Temple and Schur bounds for Fe₅ as a trigonal bipyramid without equatorial bonds

All 5 sites are Fe³⁺ (s = 5/2). H = Σ J Sᵢ·Sⱼ over 6 bonds (model values, cm⁻¹):
J = 40 on 3–5
J = 30 on 1–4, 1–5, 2–4, 2–5
J = 25 on 3–4
Bound E(S), the lowest energy of total spin S, and find the ground state's spin.

Bounds are rounded outwards (lower ones down, upper ones up), and the squared elements w and the terms of Schur's sum are rounded up. Errors and differences come from the printed numbers.

With S(…) summing spins, H is H₀ = 30 S(1,2,3)·S(4,5) plus V = −5 S₃·S₄ + 10 S₃·S₅. If S(1,3), S(1,2,3) and S(4,5) have spins a, b and c, H₀ has Kambe's levels ε = −15 b(b+1) − 15 c(c+1) + 15 S(S+1). Piece by piece,
  −5 S₃·S₄ ≥ −5×(5/2)×(5/2) = −31.25
  10 S₃·S₅ ≥ −10×(5/2)×(5/2 + 1) = −87.5
So V ≥ −31.25 − 87.5 = −118.75.

By Weyl, a sector's nth level is at least its nth ε − 118.75; ρ is this bound for n = 2. Its first Kambe state has ⟨H⟩ = η ≥ E, where each bond of V adds J × projection factors × the dot product of the groups it joins. V's squared elements w to other states follow from 6j symbols, and only nonzero ones are listed. Temple gives E ≥ η − Σw/(ρ − η) if η < ρ. The Schur complement gives E ≥ L if L < ρ and Σ w/(ε − 118.75 − L) ≤ η − L.

S = 5/2, 111 multiplets: (a, b, c) = (5, 15/2, 5) at ε = −1275, (4, 13/2, 5) at −1050, (5, 13/2, 5) at −1050, (4, 13/2, 4) at −900, …
  η = −1275 − 5×(1/3)×(1/2)×(−85/2) + 10×(1/3)×(1/2)×(−85/2) = −15725/12, between −1310.4167 and −1310.4166, and ρ = −1168.75.
  To (4, 13/2, 5) at −1050: w = (−5 + 10)²×25/42 < 14.881
  To (5, 13/2, 5) at −1050: w = (−5 + 10)²×25/126 < 4.9604
  To (4, 13/2, 4) at −900: w = (−5 − 10)²×25/14 < 401.79
  To (5, 13/2, 4) at −900: w = (−5 − 10)²×25/42 < 133.93
  Temple: E ≥ −1310.4167 − 555.5614/141.6666 ≥ −1314.34.
  Schur: L = −1312.38 works, as 14.881/143.63 + 4.9604/143.63 + 401.79/293.63 + 133.93/293.63 ≤ 0.1037 + 0.0346 + 1.3684 + 0.4562 = 1.9629 ≤ 1.9633.

S = 7/2, 120 multiplets: (a, b, c) = (5, 15/2, 5) at ε = −1170, (5, 15/2, 4) at −1020, (4, 13/2, 5) at −945, (5, 13/2, 5) at −945, …
  η = −1170 − 5×(1/3)×(1/2)×(−39) + 10×(1/3)×(1/2)×(−39) = −1202.5, and ρ = −1138.75.
  To (5, 15/2, 4) at −1020: w = (−5 − 10)²×119/144 < 185.94
  To (4, 13/2, 5) at −945: w = (−5 + 10)²×153/112 < 34.152
  To (5, 13/2, 5) at −945: w = (−5 + 10)²×51/112 < 11.384
  To (4, 13/2, 4) at −795: w = (−5 − 10)²×34/21 < 364.29
  To (5, 13/2, 4) at −795: w = (−5 − 10)²×34/63 < 121.43
  Temple: E ≥ −1202.5 − 717.196/63.75 ≥ −1213.76.
  Schur: L = −1207.19 works, as 185.94/68.44 + 34.152/143.44 + 11.384/143.44 + 364.29/293.44 + 121.43/293.44 ≤ 2.7169 + 0.2381 + 0.0794 + 1.2415 + 0.4139 = 4.6898 ≤ 4.69.

S = 3/2, 84 multiplets: (a, b, c) = (4, 13/2, 5) at ε = −1125, (5, 13/2, 5) at −1125, (3, 11/2, 5) at −930, (4, 11/2, 5) at −930, …
  η = −1125 − 5×(4/13)×(1/2)×(−75/2) + 10×(4/13)×(1/2)×(−75/2) = −15000/13, between −1153.847 and −1153.846. The lowest ε is degenerate, so Weyl's E ≥ −1243.75 stands.

Diagonalization certifies −1311.86194 ≤ E(5/2) ≤ −1311.86193. Errors from that upper end, relative to η − E ≈ −1310.4166 + 1311.86193 = 1.44533, with Schur and Ritz keeping the lowest Kambe states exactly:
  Weyl: ≥ −1393.75 (5666%)
  Temple: ≥ −1314.34 (171%)
  1 state: ≥ −1312.38 (36%), ≤ −1310.4166 (100%)
  3 states: ≥ −1312.31 (31%), ≤ −1310.50 (94%)
  5 states: ≥ −1311.8638 (0.13%), ≤ −1311.8524 (0.66%)
  11 states: ≥ −1311.8634 (0.10%), ≤ −1311.8535 (0.58%)
  18 states: ≥ −1311.86194 (<0.01%), ≤ −1311.86188 (<0.01%)
Second-order perturbation theory, −1310.4166 − 14.881/225 − 4.9604/225 − 401.79/375 − 133.93/375 ≈ −1311.933, is too low by 4.9% of η − E.

For other spins Weyl gives E(9/2) ≥ −1153.75 from (5, 15/2, 5), E(1/2) ≥ −1093.75 from (3, 11/2, 5), E(11/2) ≥ −988.75 from (5, 15/2, 5), and no less for the rest. So S = 5/2 is lowest, by between −1243.75 + 1311.86193 = 68.11193 and −1202.5 + 1311.86194 = 109.36194 cm⁻¹.